Consistent marginals for the spin-½ Heisenberg two-leg ladder with a Dzyaloshinskii–Moriya term

Each cell n ∈ ℤ has spins aₙ and bₙ of length ½ (ħ = 1), and

H = Σₙ [aₙ·aₙ₊₁ + bₙ·bₙ₊₁ + 0.5 aₙ·bₙ + 0.25 (aᶻₙaˣₙ₊₁ − aˣₙaᶻₙ₊₁ + bᶻₙbˣₙ₊₁ − bˣₙbᶻₙ₊₁)].

Bound the ground-state energy per cell, e, by requiring a cluster's density matrix to look translation invariant.

Gaps and percentages come from the printed, rounded numbers, unless stated otherwise.

On the consecutive sites b₁, a₂, b₂, a₃, b₃, a₄ (written b₁…a₄), sharing each term equally among its copies gives

K = (1/2) (a₂·a₃ + a₃·a₄ + b₁·b₂ + b₂·b₃) + (1/4) (a₂·b₂ + a₃·b₃) + (1/8) (aᶻ₂aˣ₃ − aˣ₂aᶻ₃ + aᶻ₃aˣ₄ − aˣ₃aᶻ₄ + bᶻ₁bˣ₂ − bˣ₁bᶻ₂ + bᶻ₂bˣ₃ − bˣ₂bᶻ₃),

whose translates add up to H. The lowest of the 64 levels of K is −1.09072. So e ≥ −1.0908 (bounds are verified and rounded outwards). Averaged over translations, the true state has the same reduced density matrix (marginal) on b₁…a₃ and b₂…a₄, and minimizing ⟨K⟩ under that condition raises the bound to −1.0755. To see what matters, each row below requires one more operator to have the same mean on all its copies in the cluster. Each was picked for its gain and simplicity, from up to 13 tried at that step.

operator | copies' means in the previous optimal density matrix | e ≥ | part of the full gain so far | lost if only this row is dropped (from unrounded values)
bʸₙaʸₙ₊₁ | −0.065, 0.014, −0.065 | −1.0895 | 8% | 62%
aₙ·aₙ₊₁ | −0.453, −0.486 | −1.0893 | 10% | 2%
bₙ·bₙ₊₁ | −0.486, −0.454 | −1.0890 | 12% | 2%
aᶻₙaˣₙ₊₁ − aˣₙaᶻₙ₊₁ | −0.077, −0.081 | −1.0890 | 12% | 3%
bᶻₙbˣₙ₊₁ − bˣₙbᶻₙ₊₁ | −0.081, −0.077 | −1.0890 | 12% | 3%
bᶻₙaᶻₙ₊₁ | 0.072, 0.049, 0.072 | −1.0890 | 12% | 67%
bˣₙaˣₙ₊₁ | 0.104, 0.058, 0.104 | −1.0789 | 78% | 67%

The multipliers of these conditions add terms that cancel between translates. Rounded, they give the certificate

K′ = 0.49 a₂·a₃ + 0.51 a₃·a₄ + 0.51 b₁·b₂ + 0.49 b₂·b₃ + 0.25 a₂·b₂ + 0.25 a₃·b₃ + 0.15 (aᶻ₂aˣ₃ − aˣ₂aᶻ₃) + 0.1 (aᶻ₃aˣ₄ − aˣ₃aᶻ₄) + 0.1 (bᶻ₁bˣ₂ − bˣ₁bᶻ₂) + 0.15 (bᶻ₂bˣ₃ − bˣ₂bᶻ₃) + 0.13 bʸ₁aʸ₂ − 0.26 bʸ₂aʸ₃ + 0.13 bʸ₃aʸ₄ + 0.15 bᶻ₁aᶻ₂ − 0.3 bᶻ₂aᶻ₃ + 0.15 bᶻ₃aᶻ₄ + 0.15 bˣ₁aˣ₂ − 0.3 bˣ₂aˣ₃ + 0.15 bˣ₃aˣ₄.

The lowest of the 64 levels of K′ is −1.0796. So e ≥ −1.0796. The last row's −1.0789 uses the multipliers before rounding, and the full −1.0755 uses all the conditions, in separate certificates.

Matrix-product states of bond dimension χ give e ≤ −0.790 (χ = 2), −0.946 (χ = 4), −0.979 (χ = 8), −0.985 (χ = 16) and −0.986 (χ = 32). The best product state found has −0.640, so the correlation energy is about 0.346. The table's three lower bounds impose no condition, equal means for the terms of H, and equal marginals. The gap from the third to −0.986 is given relative to the correlation energy.

best cluster tried of each length | states | no condition | terms of H | marginals | gap | time
a₁…b₂ | 16 | −1.557 | −1.557 | −1.557 | 165% | 0.3 s
a₁…a₃ | 32 | −1.307 | −1.306 | −1.303 | 92% | 0.02 s
b₁…a₄ | 64 | −1.0908 | −1.0903 | −1.0755 | 26% | 0.04 s
a₁…a₄ | 128 | −1.117 | −1.0752 | −1.070 | 24% | 0.2 s
a₁…b₄ | 256 | −1.148 | −1.070 | −1.070 | 24% | 3 s

Hence −1.070 ≤ e ≤ −0.986. The lower bound comes from the marginals on a₁…a₄, by a separate certificate that is not printed. On a₁…b₄, operators outside H add nothing to the digits of −1.070.

uncertified mean | optimum on 6 spins | on 8 | trial state
aₙ·aₙ₊₁ | −0.464 | −0.465 | −0.406
bₙ·bₙ₊₁ | −0.464 | −0.465 | −0.406
aₙ·bₙ | −0.219 | −0.204 | −0.279
aᶻₙaˣₙ₊₁ − aˣₙaᶻₙ₊₁ | −0.077 | −0.077 | −0.068
bᶻₙbˣₙ₊₁ − bˣₙbᶻₙ₊₁ | −0.077 | −0.077 | −0.068
bʸₙaʸₙ₊₁ | 0.049 | 0.049 | 0.059
bᶻₙaᶻₙ₊₁ | 0.050 | 0.050 | 0.061
bˣₙaˣₙ₊₁ | 0.050 | 0.050 | 0.061

The optimum has entropy 1.86 bits on b₁…a₄ but 2.27 on b₁…a₃, a drop that no translation-invariant state can have. On a₁…b₄ the drop is 1.9 bits.

With coefficient g on O = aᶻₙaˣₙ₊₁ − aˣₙaᶻₙ₊₁ + bᶻₙbˣₙ₊₁ − bˣₙbᶻₙ₊₁, equal marginals within a₁…a₄ and freshly optimized trial states with χ ≤ 16 give:

g | e ≥ | e ≤ | product state | gap | ⟨O⟩ at the optimum | in the trial state
0.125 | −1.056 | −0.972 | −0.629 | 24% | −0.078 | −0.068
0.25 | −1.070 | −0.985 | −0.640 | 25% | −0.154 | −0.135
0.375 | −1.094 | −1.006 | −0.659 | 25% | −0.225 | −0.197
0.5 | −1.126 | −1.034 | −0.684 | 26% | −0.289 | −0.254
0.75 | −1.212 | −1.110 | −0.750 | 28% | −0.394 | −0.349